Testing a local energy checked on a grid for a linear rotor in an axial field

(a) A linear rotor has H = L² + V with V = −6 cos θ, in units of its rotational constant. E₀ is its lowest energy. The ground state has no node, so work among functions of θ alone. Here ∇²ψ = ψ″ + ψ′ cot θ, with weight sin θ. With c = cos θ ∈ [−1, 1], V = −6c. Let C be the least value of Hξ/ξ at c = −1/2, 0 and 1/2, where ξ > 0 has −ξ′/ξ = (1 − 5c/2) sin θ. Prove or refute the claim E₀ ≥ C.
(b) As in (a), with V = −10 cos θ (which becomes −10c) and −ξ′/ξ = (3/2 − 3c) sin θ.
(c) As in (a), with V = −16 cos θ (which becomes −16c) and −ξ′/ξ = (2 − 4c) sin θ.

Bounds are rounded outwards (lower ones down, upper ones up), and in the proof C is rounded towards E₀. Gaps and percentages come from the rounded numbers as printed.

(a) The local energy is −6c + (−15c²/2 + 2c + 5/2) − (−25c⁴/4 + 5c³ + 21c²/4 − 5c + 1) = 25c⁴/4 − 5c³ − 51c²/4 + c + 3/2, with the values
  c = −1/2: 25/64 + 5/8 − 51/16 − 1/2 + 3/2 = −75/64
  c = 0: 3/2
  c = 1/2: 25/64 − 5/8 − 51/16 + 1/2 + 3/2 = −91/64
so C = −91/64 > −1.43. But as c → 1 it tends to 25/4 − 5 − 51/4 + 1 + 3/2 = −9, which is lower, so Barta's inequality with ξ does not give C.

Take ψ = 1 + c, so that ψ′ = −sin θ. Averaging over the normalized measure, ⟨cⁿ⁺²⟩/⟨cⁿ⟩ = (n + 1)/(n + 3) and odd moments vanish, so ⟨c²⟩ = 1/3. Then
  norm = ⟨c² + 2c + 1⟩ = 1/3 + 1 = 4/3
  kinetic = ⟨−c² + 1⟩ = −1/3 + 1 = 2/3
  potential = ⟨−6c³ − 12c² − 6c⟩ = −4
and E₀ ≤ (2/3 − 4)/(4/3) = −5/2 = −2.5. That is less than C, so the claim is false.

A valid lower bound. For real W(θ), integrating ‖ψ′ + Wψ‖² by parts gives H = A†A + U, with A = d/dθ + W and U = V + div W − W², where div W = W′ + W cot θ. As A†A ≥ 0, E₀ ≥ inf U, and a number lies under U if the difference can be written with no negative term. With W = (bc + a) sin θ, U = b²c⁴ + 2abc³ + (a² − b² + 3b)c² + (−2ab + 2a − 6)c − a² − b, and inf U is largest near a = 1.79 and b = −0.336. For W = (9/5 − 7c/20) sin θ,
  div W = −21c²/20 + 18c/5 + 7/20 and W² = −49c⁴/400 + 63c³/50 − 1247c²/400 − 63c/50 + 81/25
  U = 49c⁴/400 − 63c³/50 + 827c²/400 − 57c/50 − 289/100
  U + 31/10 = (1 − c)[(c − 1/2)²(22387/28800 − 49c/400) + (1369/5760)(c − 19/74)²] ≥ 0
so E₀ ≥ −31/10 = −3.1.

So −3.10 ≤ E₀ ≤ −2.50, a gap of 20% of the zero-point energy (2.94). Numerically (uncertified) E₀ ≈ −3.060. On the same scale the lower bound misses it by 1.4%, and the upper by 19%. C ≈ −1.422 lies above the numerical E₀ by 56% of that scale.

(b) The local energy is −10c + (−9c² + 3c + 3) − (−9c⁴ + 9c³ + 27c²/4 − 9c + 9/4) = 9c⁴ − 9c³ − 63c²/4 + 2c + 3/4, with the values
  c = −1/2: 9/16 + 9/8 − 63/16 − 1 + 3/4 = −5/2
  c = 0: 3/4
  c = 1/2: 9/16 − 9/8 − 63/16 + 1 + 3/4 = −11/4
so C = −11/4 = −2.75. But as c → 1 it tends to 9 − 9 − 63/4 + 2 + 3/4 = −13, which is lower, so Barta's inequality with ξ does not give C.

Take ψ = 1 + 2c, so that ψ′ = −2 sin θ. Averaging over the normalized measure, ⟨cⁿ⁺²⟩/⟨cⁿ⟩ = (n + 1)/(n + 3) and odd moments vanish, so ⟨c²⟩ = 1/3. Then
  norm = ⟨4c² + 4c + 1⟩ = 4/3 + 1 = 7/3
  kinetic = ⟨−4c² + 4⟩ = −4/3 + 4 = 8/3
  potential = ⟨−40c³ − 40c² − 10c⟩ = −40/3
and E₀ ≤ (8/3 − 40/3)/(7/3) = −32/7 < −4.57. That is less than C, so the claim is false.

A valid lower bound. With W = (bc + a) sin θ, U = b²c⁴ + 2abc³ + (a² − b² + 3b)c² + (−2ab + 2a − 10)c − a² − b, and inf U is largest near a = 2.43 and b = −0.470. For W = (61/25 − 12c/25) sin θ,
  div W = −36c²/25 + 122c/25 + 12/25 and W² = −144c⁴/625 + 1464c³/625 − 3577c²/625 − 1464c/625 + 3721/625
  U = 144c⁴/625 − 1464c³/625 + 2677c²/625 − 1736c/625 − 3421/625
  U + 152/25 = (1 − c)[(c − 1/2)²(1511/1250 − 144c/625) + (841/1250)(c − 39/58)²] ≥ 0
so E₀ ≥ −152/25 = −6.08.

So −6.08 ≤ E₀ ≤ −4.57, a gap of 38% of the zero-point energy (3.96). Numerically (uncertified) E₀ ≈ −6.045. On the same scale the lower bound misses it by 0.88%, and the upper by 37%. C = −2.75 lies above the numerical E₀ by 83% of that scale.

(c) The local energy is −16c + (−12c² + 4c + 4) − (−16c⁴ + 16c³ + 12c² − 16c + 4) = 16c⁴ − 16c³ − 24c² + 4c, with the values
  c = −1/2: 1 + 2 − 6 − 2 = −5
  c = 0: 0
  c = 1/2: 1 − 2 − 6 + 2 = −5
so C = −5. But as c → 1 it tends to 16 − 16 − 24 + 4 = −20, which is lower, so Barta's inequality with ξ does not give C.

Take ψ = 1 + 2c, so that ψ′ = −2 sin θ. Averaging over the normalized measure, ⟨cⁿ⁺²⟩/⟨cⁿ⟩ = (n + 1)/(n + 3) and odd moments vanish, so ⟨c²⟩ = 1/3. Then
  norm = ⟨4c² + 4c + 1⟩ = 4/3 + 1 = 7/3
  kinetic = ⟨−4c² + 4⟩ = −4/3 + 4 = 8/3
  potential = ⟨−64c³ − 64c² − 16c⟩ = −64/3
and E₀ ≤ (8/3 − 64/3)/(7/3) = −8. That is less than C, so the claim is false.

A valid lower bound. With W = (bc + a) sin θ, U = b²c⁴ + 2abc³ + (a² − b² + 3b)c² + (−2ab + 2a − 16)c − a² − b, and inf U is largest near a = 3.18 and b = −0.623. For W = (16/5 − 16c/25) sin θ,
  div W = −48c²/25 + 32c/5 + 16/25 and W² = −256c⁴/625 + 512c³/125 − 6144c²/625 − 512c/125 + 256/25
  U = 256c⁴/625 − 512c³/125 + 4944c²/625 − 688c/125 − 48/5
  U + 1089/100 = (c − 5/8)²[(1 − c)(1984/625 − 256c/625) + 44/625] + (16/625)(c − 15/16)² ≥ 0
so E₀ ≥ −1089/100 = −10.89.

So −10.89 ≤ E₀ ≤ −8.00, a gap of 56% of the zero-point energy (5.14). Numerically (uncertified) E₀ ≈ −10.856. On the same scale the lower bound misses it by 0.66%, and the upper by 56%. C = −5 lies above the numerical E₀ by 114% of that scale.